Nine quantum particles joined as a tree with six leaves: bounds from springs

Nine distinguishable particles of mass 1, except that number 2 has mass 10, move in the two-dimensional continuum at zero total momentum. They are bonded along 12, 13, 14, 25, 28, 29, 56, 57, and H = Σpᵢ²/2mᵢ + Σ_bonds v(r), with ħ = 1. Bound the ground-state energy E for v = −1/r and v = r.

Bounds are rounded outwards (lower ones down, upper ones up), and the constants in their formulas in the safe direction. Percentages come from the printed numbers.

If the kinetic energy is at least Σap², with each p conjugate to its bond, then E is at least the sum of the lowest levels e(a) of ap² + v. The naive split divides each particle's 1/2m equally among its bonds. Any springs kr²/2 on the bonds give a split that wastes nothing: if their ground state has ⟨r²⟩ = D on a bond, then a = kD²/2 and p = Σₗ⟨rₗ·r⟩pₗ/⟨r²⟩ (optimized Hall–Post). In the tables D, a and e are rounded down in turn, and sums count each bond of a row. For k = 1 the normal modes' z = ω² solve (z − 1)³(z² − 4z + 1)(5z³ − 27z² + 33z − 9) = 0, and are 0.2679, 0.3858, 1, 1, 1, 1.234, 3.732, 3.780, so Σω = ΣD ≈ 9.126.
bonds | naive a | D | a
12, 25 | 1/6 + 1/80 = 43/240 | 0.87973 | 0.38696
13, 14, 56, 57 | 1/6 + 1/2 = 2/3 | 1.31900 | 0.86988
28, 29 | 1/80 + 1/2 = 41/80 | 1.04515 | 0.54616

For v = −1/r, scaling gives e(a) = −1/a. The best springs obey k ∝ 1/D^(3/2), solved by iteration (0.08 s) and rounded.
bond | naive e | e at k = 1 | tuned k | D | a | e
12 (×2) | −5.582 | −2.585 | 1 | 0.9692 | 0.4696 | −2.130
13 (×4) | −1.500 | −1.150 | 0.21 | 2.7338 | 0.7847 | −1.275
28 (×2) | −1.952 | −1.831 | 0.64 | 1.3059 | 0.5457 | −1.833
Summing over bonds gives E ≥ −21.068 (naive), −13.432 (k = 1) and −13.026 (tuned k). Parabolas α + 1.21 kr²/2 that touch v lie above it, so envelope theory gives Σα + Σω ≤ −9.752 + 5.907 × √1.21, and E ≤ −3.254. A Gaussian with variances sD has ⟨H⟩ ≤ 1.4767/s − 7.7716/√s, so E ≤ −10.225 at s = 0.144. Write it as exp(−ρ²/4s). Any function of this hyperradius ρ sees at most −0.36918∇² − 29.602/ρ in 16 dimensions, the operator that reproduces those terms, so E ≤ −10.549. On a tree, a product of two-body ground states has no cross terms, so E ≤ 4 e(11/20) + 4 e(1) ≤ −11.272.
Thus −13.026 ≤ E ≤ −11.272. Relative to the best upper bound, the three splits fall short by 87%, 19% and 16%, and the envelope misses by 71%. Tuning the springs closes 19% of the gap left at k = 1.

For v = r, scaling gives e(a) ≥ 1.73721 a^(1/3). The best springs obey k ∝ 1/√D, solved by iteration (0.09 s) and rounded.
bond | naive e | e at k = 1 | tuned k | D | a | e
12 (×2) | 0.979 | 1.26592 | 1 | 0.89547 | 0.40093 | 1.28097
13 (×4) | 1.517 | 1.65833 | 0.78 | 1.48407 | 0.85896 | 1.65136
28 (×2) | 1.390 | 1.42001 | 0.9 | 1.10154 | 0.54602 | 1.41989
Summing over bonds gives E ≥ 10.806 (naive), 12.00518 (k = 1) and 12.00716 (tuned k). Parabolas α + 1.07 kr²/2 that touch v lie above it, so envelope theory gives Σα + Σω ≤ 4.370 + 8.405 × √1.07, and E ≤ 13.065. A Gaussian with variances sD has ⟨H⟩ ≤ 2.10102/s + 11.1102 √s, so E ≤ 12.053 at s = 0.523. Functions of its hyperradius see at most −0.525255∇² + 2.82127 ρ in 16 dimensions, so E ≤ 12.044. On a tree, a product of two-body ground states has no cross terms, so E ≤ 4 e(11/20) + 4 e(1) ≤ 12.643, as e(1) ≤ 1.73722.
Thus 12.00716 ≤ E ≤ 12.044. Relative to the best upper bound, the three splits fall short by 10%, 0.32% and 0.31%, and the envelope misses by 8.5%. Tuning the springs closes 5% of the gap left at k = 1.